Bounds from closed walks for the mass-imbalanced Hubbard model on the diamond lattice at n = 1

Spin-½ electrons move on an infinite three-dimensional lattice with sites A and B in each cell. Each cell's bonds, with the far end's cell offset in brackets, are A–B, B–A(1,0,0), B–A(0,1,0), B–A(0,0,1). Each site has four bonds.

  H = Σ_bonds [−t↑ T↑_ij − t↓ T↓_ij] + Σ_sites U d_i,

with T↑_ij = c†_i↑ c_j↑ + h.c., T↓_ij = c†_i↓ c_j↓ + h.c., n_i = n_i↑ + n_i↓ and d_i = n_i↑ n_i↓. Here t↑ = 1, t↓ = 0.5 and U = 5. There is n = 1 electron per site, with any magnetization, and e is the ground-state energy per site. What do closed walks prove about e and ⟨d⟩?

Bounds are rounded outwards (lower ones down, upper ones up), and a tiny safety margin can shift even round values. Gaps come from the printed bounds, as does the percentage after “at least”, which is rounded down.

The Langer–Mattis bound. The lattice is bipartite, with A on one side and B on the other, so averaging over particle–hole conjugation makes every ⟨n_iσ⟩ = ½. Then b_iσ = (2n_i,−σ − 1)c_iσ has {b, b†} = 1 and ⟨{c, b†}⟩ = 0, so c and b obey Pauli's principle as two orbitals would. Since d = (c†b + b†c)/4 + n_σ/2, H is quadratic in them apart from U/4 per site, and a level ε of the spin-up hopping matrix gives the block [[ε, 5/6], [5/6, 0]] for spin up and 0.5 times that for spin down, with U shared in the ratio of the hoppings. Filling the negative levels gives
  e ≥ 1.25 − avg √(0.5625ε² + 1.5625),
where avg is the mean over that matrix's spectrum. The Fermi sea of the mean hopping in a staggered magnetic field ±Δ has ⟨d_i⟩ = ¼ − m_i², m_i being its staggered shift of ⟨n_i↑⟩. With |U|m² ≥ 2Δm − Δ²/|U|,
  e ≤ 1.25 + Δ²/5 − avg √(0.5625ε² + Δ²).

At wave vector k the levels solve ε² − 4 − 2 cos k₁ − 2 cos k₂ − 2 cos k₃ − 2 cos(k₁ − k₃) − 2 cos(k₁ − k₂) − 2 cos(k₂ − k₃) = 0. Let w count the walks of j steps to each site. Then Σw², averaged over the start, is M_2j = avg ε^2j.
  From A (and likewise B), by j:
    1: 1 on B(−1,0,0), B(0,−1,0), B(0,0,−1), B. Σw² = 4.
    2: 4 on A; 1 on A(−1,0,0), A(−1,0,1), A(−1,1,0), A(0,−1,0), A(0,−1,1), A(0,0,−1), A(0,0,1), A(0,1,−1), A(0,1,0), A(1,−1,0), A(1,0,−1), A(1,0,0). Σw² = 28.
    3: 7 on 4 sites; 2 on 12 sites; 1 on 12 sites. Σw² = 256.
    4: 28 on A; 12 on 12 sites; 4 on 6 sites; 2 on 24 sites; 1 on 12 sites. Σw² = 2716.
    5: 64 on 4 sites; 30 on 12 sites; 17 on 12 sites; 6 on 16 sites; 3 on 24 sites; 2 on 12 sites; 1 on 12 sites. Σw² = 31504.
    6: 256 on A; 141 on 12 sites; 72 on 6 sites; 42 on 24 sites; 24 on 12 sites; 9 on 24 sites; 6 on 8 sites; 3 on 48 sites; 1 on 12 sites. Σw² = 387136.
So M_2 = 4, M_4 = 28, M_6 = 256, M_8 = 2716, M_10 = 31504 and M_12 = 387136.

In x = ε², the square root has negative even derivatives and positive odd ones. So Gauss's quadrature overestimates its mean, and Radau's, with an extra node at x = 0, underestimates it.
  One Gauss node, at M_2: e ≥ 1.25 − √(0.5625 × 4 + 1.5625) ≥ −0.7026.
  One Radau node, at M_4/M_2 = 7 with weight M_2²/M_4 = 4/7, and Δ = 2.1: 1.25 + 0.882 − (3/7) × 2.1 − (4/7)√(0.5625 × 7 + 4.41) gives e ≤ −0.4189.
More nodes are zeros of the orthogonal polynomials P_(j+1) = εP_j − a_j P_(j−1), with a_j = 4, 3, 5, 3.4, 371/85, 23635/6307. Each sum is of weight × square root, and its bound is certified from unrounded values.
  Gauss, to M_6: x² − 12x + 20 = 0 at 2.00000 and 10.00000; 0.75000 × 1.63936 + 0.25000 × 2.68095 ≈ 1.89976, so e ≥ −0.6498.
  Radau, to M_8, Δ = 2.1: 5x² − 77x + 219 = 0 at 3.76427 and 11.63573; 0.23288 × 2.10000 + 0.62581 × 2.55488 + 0.14131 × 3.30985 ≈ 2.55563, so e ≤ −0.4236.
  Gauss, to M_10: 17x³ − 336x² + 1635x − 1484 = 0 at 1.17411, 5.82348 and 12.76711; 0.51923 × 1.49095 + 0.39571 × 2.19959 + 0.08506 × 2.95703 ≈ 1.89607, so e ≥ −0.6461.
  Radau, to M_12, Δ = 2.1: 371x³ − 8723x² + 57092x − 93281 = 0 at 2.46478, 7.56767 and 13.47969; 0.15203 × 2.10000 + 0.53929 × 2.40758 + 0.25206 × 2.94395 + 0.05662 × 3.46299 ≈ 2.55577, so e ≤ −0.4237.
Walks of 16, 24 or 32 steps give −0.6457 ≤ e ≤ −0.4237, in <0.1 s. By Radau's rule the lower formula is at most −0.6456.

Anderson's bound instead spreads one cell of H − μN over equivalent terms of an operator h on the sites A000 B000 A001 B001 A010 A100, numbered from 1, and takes its lowest level over all particle numbers. Sites are named by position, so B100 is site B of cell (1,0,0). The best weights, at μ = 2.5, round to
  h = −1.41(T↓_12 + T↓_25 + T↓_26)/3 − 0.56 T↓_23 − 0.03 T↓_34 − 2.91(T↑_12 + T↑_25 + T↑_26)/3 − 1.06 T↑_23 − 0.03 T↑_34 + 0.24(d_1 + d_5 + d_6)/3 + 9.09 d_2 + 0.69 d_3 − 0.02 d_4 − 0.12(n_1 + n_5 + n_6)/3 − 4.55 n_2 − 0.34 n_3 + 0.01 n_4.
With 0, 1, 2, … electrons the lowest levels are about 0.00, −5.31, −6.16, −6.34, −6.367, −6.397, −6.394, −6.397, −6.366, −6.34, −6.16, −5.30, 0.00. The proved minimum gives e ≥ [−6.3972 + 2.5 × 2]/2 = −0.6986. A separate certificate, not shown, has less rounded coefficients, and its own minimum over all particle numbers gives −0.6973.
Below, U varies, and the best bounds' gap is relative to |upper bound|.
U | Langer–Mattis | cluster | upper bound | gap
1.25 | −1.0860 | −1.2198 | −1.0330 | 5.1%
2.5 | −0.8951 | −1.0001 | −0.7395 | 21%
5 | −0.6457 | −0.6973 | −0.4237 | 52%
10 | −0.3980 | −0.3751 | −0.2213 | 69%
20 | −0.2170 | −0.1730 | −0.1120 | 54%
The cluster is better at U = 10 and 20. At large U the two formulas tend to −4.5/|U| and −2.25/|U|.

At U = 5, a Hartree–Fock state (local spins up to 0.42, hardly any net spin, densities that differ by up to 0.12 on equivalent sites) improves the upper bound to −0.4441, so at least 9% of the gap between the two 32-step bounds lies on the upper side. Thus −0.6457 ≤ e ≤ −0.4441. The lower bound comes from walks of 32 steps, by a separate certificate that is not shown. Since e is concave in U with slope ⟨d⟩, the chord to U = 20 gives ⟨d⟩ ≥ (−0.1730 + 0.4441)/15 ≥ 0.018, and that to U = 1.25 gives ⟨d⟩ ≤ (−0.4441 + 1.0860)/3.75 ≤ 0.172. Uncertified, the lower formula's slope is 0.076, and the best trial state has 0.074.